Ground state of 3 logarithmic charges on the interval (0, 1) beside 2 fixed charges

3 classical unit charges move on the interval (0, 1), with the pair energy −ln|x − x′|. Each also has the energy U(x) = −ln|x| − ln|x − 1|, from a charge 1 fixed at 0 and a charge 1 fixed at 1. Find the lowest energy E₀, and how close small clusters come to it from below.

Bounds are rounded outwards (lower ones down, upper ones up). Gaps come from the printed bounds.

With the order fixed, every term is convex, so the energy lies above its tangent plane and a stationary point is that sector's minimum. Following Stieltjes, let y = Π(x − x_i). The force on x_i from the other mobile charges is y″/(2y′), and must equal U′ = −1/x − 1/(x − 1). So (x² − x)y″ + (4x − 2)y′ vanishes at all 3 zeros of y, and is a multiple of y. The leading power fixes the factor as 18.

The operator acts as x ↦ 4x − 2, x² ↦ 10x² − 6x, x³ ↦ 18x³ − 12x². Matching powers from the top, each coefficient is the one before times −3/2, −3/7, −1/9, so y is proportional to the shifted Jacobi polynomial 14x³ − 21x² + 9x − 1, with zeros at 0.173, 0.5, 0.827.

The energy needs only symmetric functions. The discriminant Π(x_i − x_j)² is 2⁻⁴·3³·7⁻³, while |y(0)| = 2⁻¹·7⁻¹ and |y(1)| = 2⁻¹·7⁻¹. So
E₀ = 4 ln 2 − 1.5 ln 3 + 3.5 ln 7,
which lies between 7.935355 and 7.935356.

Cluster bounds, for comparison. Averaging over all subsets of m charges, E is 6/(m(m − 1)) times the mean energy of a subset in the weaker field tU, with t = (m − 1)/2. The same equation gives a subset's minimum. The last column is the gap per pair, relative to the unit coupling.
m | t | polynomial | best positions | minimum | factor | lower bound | gap
2 | 1/2 | 6x² − 6x + 1 | 0.211, 0.789 | 2.34107 | 3 | 7.023 | 30%